Two-mode Dicke model of 20 + 10 qubits

Qubits with Pauli matrices X, Y, Z form groups of N = 20 and 10, and Σₛ sums over group s. They couple to two untruncated modes through q = a + a†, q′ = b + b† and yₛ = ΣₛXᵢ/√Nₛ. In units of a's quantum,
H = a†a + 4b†b + 0.25Σ₁Zᵢ + Σ₂Zᵢ + 0.2qy₁ + 0.5qy₂ + 0.4q′y₂.
Enclose the ground energy E over all spin sectors, and ⟨q²⟩.

Bounds and percentage ranges are rounded outwards (lower ends down, upper ends up), and product states' energies are rounded up. Gaps and percentage errors come from the printed numbers.

With |A|² = A†A, a†a = |a − a†|²/4 + q²/4 − 1/2, so the commuting coordinates x = (q, q′, y₁, y₂) have the potential xᵀKx/4, with K = [1, 0, 0.4, 1; 0, 4, 0, 0.8; 0.4, 0, 0, 0; 1, 0.8, 0, 0]. The qubits' splittings are Δ = 0.5, 2. If each group were an oscillator (Holstein–Primakoff), the squared frequencies would be the eigenvalues of diag(1, 4, 0.5, 2)(K + diag(0, 0, 0.5, 2)), so z⁴ − 21.25z³ + 82.05z² − 44.5z + 2.0096 = 0 and z ≈ 0.0496, 0.588, 4.20, 16.4. The unrounded roots estimate E as (Σ√z − 7.5)/2 − 15 ≈ −15.2052. A product state with ⟨X⟩ = 0, 0, and each mode in its best Gaussian state, gives E ≤ −15.0000. Ritz's method on 18480 permutation-symmetric states about it gives E ≤ −15.1950, a gain of C ≈ 0.195.

From below, subtract |A|²/4 for one operator A on each mode and each qubit, as if the ground state were a Gaussian in x.
For a: A = (a − a†) + 0.81q − 0.021q′ + 0.361y₁ + 0.383y₂. Its commutator leaves (0.81 − 1)/2 = −0.095.
For b: A = 2(b − b†) − 0.042q + 1.99q′ + 0.011y₁ + 0.277y₂. Its commutator leaves (3.98 − 4)/2 = −0.01.
For a qubit of group 1: A = −icY + 0.717(X − y₁/√20) + (0.25q + 0.004q′ + 0.61y₁ − 0.043y₂)/√20. Its own X has the weight 0.717 + (0.61 − 0.717)/20 = 0.71165, so c = 0.5/0.71165 ≈ 0.70259 makes the commutator supply 0.25Z. In the sum over the group, Σ(X − y/√N)² = N − y² and its cross terms cancel, so the group costs 20(c² + 0.717²)/4 ≤ 5.0387.
For a qubit of group 2: A = −icY + 1.437(X − y₂/√10) + (0.525q + 0.19q′ − 0.085y₁ + 1.355y₂)/√10. Its own X has the weight 1.437 + (1.355 − 1.437)/10 = 1.4288, so c = 2/1.4288 ≈ 1.39978, and the cost is 10(c² + 1.437²)/4 ≤ 10.0609.
Let W's rows be the linear forms in x that end each A. What is left of K is
K + diag(0, 0, 0.717², 1.437²) − WᵀW = [0.004011, −0.00016, 0.000177, 0.000779; −0.00016, 0.003343, −0.000599, −0.000465; 0.000177, −0.000599, 0.004322, 0.000095; 0.000779, −0.000465, 0.000095, 0.003677].
That is positive semidefinite, with the nonzero pivots 0.0040, 0.0033, 0.0042, 0.0035, so E ≥ −0.095 − 0.01 − 5.0387 − 10.0609 = −15.2046.

With more digits, and with parts of W left out:
restriction | lower bound | gap/C | time
no x in the modes' A (adiabatic) | −17.501 | 12 | 20 ms
W diagonal | −16.673 | 7.6 | 20 ms
no q or q′ in the qubits' A | −15.427 | 1.2 | 20 ms
no y in the modes' A | −15.381 | 0.95 | 20 ms
no restriction | −15.1990 | 0.021 | 20 ms
The oscillator estimate is too low by 3.1% to 5.3% of C.

Re-optimized squares give H + 0.05q² ≥ −15.1147 and H − 0.01q² ≥ −15.2204. Subtracting E ≤ −15.195 and dividing shows 1.606 ≤ ⟨q²⟩ ≤ 2.54 in the ground state, where a's vacuum has 1.

With one thing changed, and C taken afresh in each row:
change | product state's ⟨X⟩ | its energy | oscillator estimate | E | gap/C
mode–qubit couplings × 0.25 | 0, 0 | −15.0000000 | −15.0086701 | [−15.0086666, −15.0086641] | 2.9e-4
× 0.5 | 0, 0 | −15.000000 | −15.036417 | [−15.036338, −15.036299] | 0.0011
× 0.75 | 0, 0 | −15.00000 | −15.09062 | [−15.09002, −15.08968] | 0.0038
× 1.5 | 0.864, 0.858 | −18.518 | unstable | [−18.741, −18.579] | 2.7
× 2 | 0.959, 0.957 | −28.268 | unstable | [−28.417, −28.289] | 6.1
each N × 4 | 0, 0 | −60.0000 | −60.2052 | [−60.2036, −60.2021] | 0.0074
each N × 20 | 0, 0 | −300.00000 | −300.20522 | [−300.20488, −300.20455] | 0.0016